Certified correlations of a spin-½ Heisenberg strip with five sites, one triangle and two pendant spins per cell

Each cell n ∈ ℤ has spins aₙ, bₙ, cₙ, dₙ and fₙ of length ½ (ħ = 1), and

H = Σₙ [aₙ·bₙ + aₙ·cₙ + bₙ·cₙ + cₙ·dₙ + cₙ·fₙ + cₙ·aₙ₊₁].

Bound the mean of O = cₙ·dₙ, averaged over n, in every ground state, and then other correlations.

Bounds, including those on probabilities, are rounded outwards (lower ones down, upper ones up). Widths and probabilities come from the printed bounds.

The spectrum of O runs from −0.75 to 0.25. A matrix-product state of bond dimension χ = 48 has energy at most U = −1.87081 per cell. A ground state of H is a trial state for H + tΣₙO, so if that operator's energy is at least L(t), then t⟨O⟩ ≥ L(t) − U.

For t = 0.25, that operator is the sum of the translates of

K = 0.22 a₁·b₁ + 0.78 a₂·b₂ + 0.62 a₁·c₁ + 0.38 a₂·c₂ + 0.6 b₁·c₁ + 0.4 b₂·c₂ + 1.25 c₁·d₁ + c₁·f₁ + c₁·a₂.

The lowest sectors of K begin at −2.002 for total spin 0, −2.004 for 1 and −2.006 for 2. So ⟨O⟩ ≥ (−2.006 + 1.87081)/0.25 ≥ −0.541.

For t = −0.25, take

K = 0.22 a₁·b₁ + 0.78 a₂·b₂ + 0.56 a₁·c₁ + 0.44 a₂·c₂ + 0.56 b₁·c₁ + 0.44 b₂·c₂ + 0.75 c₁·d₁ + c₁·f₁ + c₁·a₂.

The lowest sectors of K begin at −1.776 for total spin 0, −1.779 for 1 and −1.774 for 2. So ⟨O⟩ ≤ (−1.779 + 1.87081)/(−0.25) ≤ −0.367.

Averaged over translations, any state's density matrix on the consecutive sites c₁, d₁, f₁, a₂, b₂, c₂, d₂, f₂, a₃, b₃, c₃ (written c₁…c₃) has equal marginals on its first and last six spins. Minimizing the energy over all such matrices, at round values of t picked with hindsight from the optimization below, gives:

t | L(t) | ⟨O⟩
−0.1 | −1.8271 | ≤ −0.437
−0.05 | −1.8487 | ≤ −0.442
−0.02 | −1.86214 | ≤ −0.433
0.02 | −1.88053 | ≥ −0.486
0.05 | −1.8947 | ≥ −0.478
0.1 | −1.9189 | ≥ −0.481

With t optimized for each side (in places only coarsely), and shown rounded, the interval closes as follows. Each row rests on separate certificates, which are not printed. Widths are fractions of the operator's spectral range.

best cluster tried of each length, by L(0) | L(0) | best t found (lower, upper) | ⟨O⟩ | width | time
a₁…a₂ | −2.00001 | 1.42, −0.875 | −0.653 to −0.123 | 53% | 0.4 s
a₁…b₂ | −1.896 | 0.45, −0.355 | −0.561 to −0.307 | 25% | 0.1 s
a₁…c₂ | −1.8801 | 0.262, −0.22 | −0.530 to −0.375 | 16% | 0.2 s
a₁…d₂ | −1.8737 | 0.137, −0.124 | −0.502 to −0.413 | 8.9% | 0.3 s
c₁…b₃ | −1.8719 | 0.081, −0.076 | −0.486 to −0.432 | 5.4% | 1 s
c₁…c₃ | −1.87127 | 0.050, −0.050 | −0.478 to −0.442 | 3.6% | 10 s

Without any U, c₁…c₃ allows −0.75 to 0.25; with U = −1.062 (χ = 1), −0.75 to 0.25; with U = −1.817 (χ = 2), −0.627 to −0.251; with U = −1.8667 (χ = 4), −0.515 to −0.399 (valid, but not optimal).

The same method bounds other means. The last two columns, from the density matrix that gives L(0) and from the trial state, are uncertified.

operator | spectral range | proved on c₁…c₃ | width | at L(0) | trial state
aₙ·bₙ | 1 | −0.666 to −0.639 | 2.7% | −0.653 | −0.654
aₙ·cₙ | 1 | −0.034 to −0.0009 | 3.3% | −0.017 | −0.018
bₙ·cₙ | 1 | −0.047 to −0.009 | 3.8% | −0.028 | −0.026
cₙ·dₙ | 1 | −0.478 to −0.442 | 3.6% | −0.460 | −0.460
cₙ·aₙ₊₁ | 1 | −0.270 to −0.237 | 3.3% | −0.254 | −0.252
dₙ·fₙ | 1 | 0.24928 to 0.25 | 0.072% | 0.25000 | 0.25000
fₙ·aₙ₊₁ | 1 | 0.159 to 0.183 | 2.4% | 0.172 | 0.171
bₙ·dₙ | 1 | −0.009 to 0.037 | 4.6% | 0.015 | 0.011
fₙ·bₙ₊₁ | 1 | −0.234 to −0.192 | 4.2% | −0.213 | −0.213

These averages over n have consequences. The spins aₙ and bₙ are entangled for at least some n, as −0.639 < −0.25, the limit for separable states, and form a singlet with mean probability 88.9 to 91.6%. The spins cₙ and dₙ are entangled for at least some n, as −0.442 < −0.25, and form a singlet with mean probability 69.2 to 72.8%. The sign of ⟨bₙ·dₙ⟩ stays open.